Exactly solvable pieces for the spin-1/2 Heisenberg model on a bond-depleted body-centred cubic lattice, J = (1/2, 1, −3/4)

Spins 1/2 sit on an infinite body-centred cubic lattice with 2/5 of its bonds removed. Its 3D cell has five sites (A1, A2, B1, B2, C), and A2(−1,0,0) is A2 shifted by (−1,0,0) cells. Each cell's twelve bonds form three symmetry classes:
class 1, J₁ = 1/2: A1–A2, A1–A2(−1,0,0), A1–A2(0,1,0), A1–A2(−1,1,0) (making sheets)
class 2, J₂ = 1: A1–B1, A1–B1(−1,1,0), A2–B2(1,0,1), A2–B2(0,−1,1) (making chains)
class 3, J₃ = −3/4: B1–C, B1–C(1,−1,0), B2–C, B2–C(−1,−1,0) (making sheets)
H = Σ J Sᵢ·Sⱼ counts each bond once, with ħ = 1. Bound the ground-state energy per site, e.

Decimal bounds are rounded outwards (lower ones down, upper ones up). Gaps and percentages come from the printed numbers.

Let cₖ be the mean of ⟨S·S⟩ over class k. The classes have 4/5, 4/5 and 4/5 bonds per site, so e = (2/5)c₁ + (4/5)c₂ − (3/5)c₃. An operator inequality on a small piece, averaged over its symmetry copies, constrains c₁, c₂ and c₃ in any state. Minimizing e under such constraints gives a lower bound. A piece's sites are numbered as listed, and a sum of spins shares its letter with its quantum number.

Single bonds allow −3/4 ≤ c₁, c₂, c₃ ≤ 1/4, so e ≥ −21/20, with the optimum c = (−3/4, −3/4, 1/4).

Stars.
(a) On the three-arm star {A1, A2, B1, B1(−1,1,0)}, K = S₂+S₃+S₄ and T = S₁+K give S₁·K = (1/2)T(T+1) − (1/2)K(K+1) − 3/8, with minimum −5/4 at (K, T) = (3/2, 1) (next −3/4 at (1/2, 0), then 1/4 at (1/2, 1)). Its bonds 1–2 (class 1) and 1–3, 1–4 (class 2) give c₁ + 2c₂ ≥ −5/4, which the last optimum's −9/4 violates.
By c₃ ≤ 1/4 and (a), e = (3/5)(−c₃) + (2/5)(c₁ + 2c₂) ≥ −3/20 − 1/2 = −13/20, now at c = (−1/4, −1/2, 1/4).

Complete multipartite pieces.
(b) On the square {A1, B2(0,0,1), A2(−1,0,0), A2(0,1,0)} (opposite corners first), K = S₁+S₂, L = S₃+S₄ and T = K+L give K·L = (1/2)T(T+1) − (1/2)L(L+1) − (1/2)K(K+1), with minimum −2 at (K, L, T) = (1, 1, 0) (next −1 at (1, 1, 1)). Its bonds 1–3, 1–4 (class 1) and 2–3, 2–4 (class 2) give 2c₁ + 2c₂ ≥ −2, which the last optimum's −3/2 satisfies.
They gain nothing, as c = (−1/4, −1/2, 1/4) still satisfies all 3 inequalities kept for these pieces. The others are 2c₂ + 2c₃ ≥ −2, from equal weights on the square {A1, C, B1, B1(−1,1,0)} (opposite corners first); and 4c₁ ≥ −2, from equal weights on the square {A1, A1(1,0,0), A2, A2(0,1,0)} (opposite corners first).

Trial states give upper bounds.
Put A2, B1, B2 and C down and A1 up, reversing with each step along the third axis. Then 4 of 4, 4 of 4 and 0 of 4 bonds are antiparallel, so c = (−1/4, −1/4, 1/4) and e ≤ −9/20 = −0.45.
On each antiparallel bond of class 2, with i up and j down, now apply exp(−2iθ SˣᵢSʸⱼ), and write s = sin θ, u = cos θ. These gates commute, and a partner of spin S shortens a site's mean spin by u^(2S). Summing 2S over a site's partners gives m = 2 (A1, A2, B1, B2) and 0 (C). With g = uᵐ⁻¹, a gated bond's ⟨S·S⟩ is multiplied by gᵢgⱼ + s(gᵢ + gⱼ), and any other's by u^(2S) for each partner that its ends don't share:
  c₁ = −(1/4)u⁴
  c₂ = −(1/4)u² − (1/2)su
  c₃ = (1/4)u²
At s = 0.32, c ≈ (−0.201421, −0.375987, 0.224400) and e ≤ −0.5159.

Each row keeps the pieces above it, except in the last column. Gaps run from the exact fractions above to the −0.5159 of the gated state, relative to its magnitude.
pieces added | inequalities kept for these pieces (the strongest for each left side) | e ≥ | gap | e ≥ from these and single bonds
single bonds | 6 | −1.0500 | 104% | −1.0500
stars | 10 | −0.6500 | 26% | −0.6500
complete multipartite pieces | 3 | −0.6500 | 26% | −0.8500
The last column also rests on:
  for complete multipartite pieces, e = (2/5)c₂ + (3/5)(−c₃) + (1/5)(2c₁ + 2c₂) ≥ −3/10 − 3/20 − 2/5 = −17/20
Of the inequalities kept in all rows together, nine aren't printed above, as no bound in the table needs them.

So −0.6500 ≤ e ≤ −0.5159. The gated state leaves slack 0.0256 in c₃ ≤ 1/4 and 0.2966 in (a). Multiplied by 3/5 and 2/5, that is 11.5% and 88.5% of the gap of 0.1341. With e ≤ −0.5159, single bonds and the lettered inequalities force c₂ ≤ −0.082; c₃ ≥ 0.026.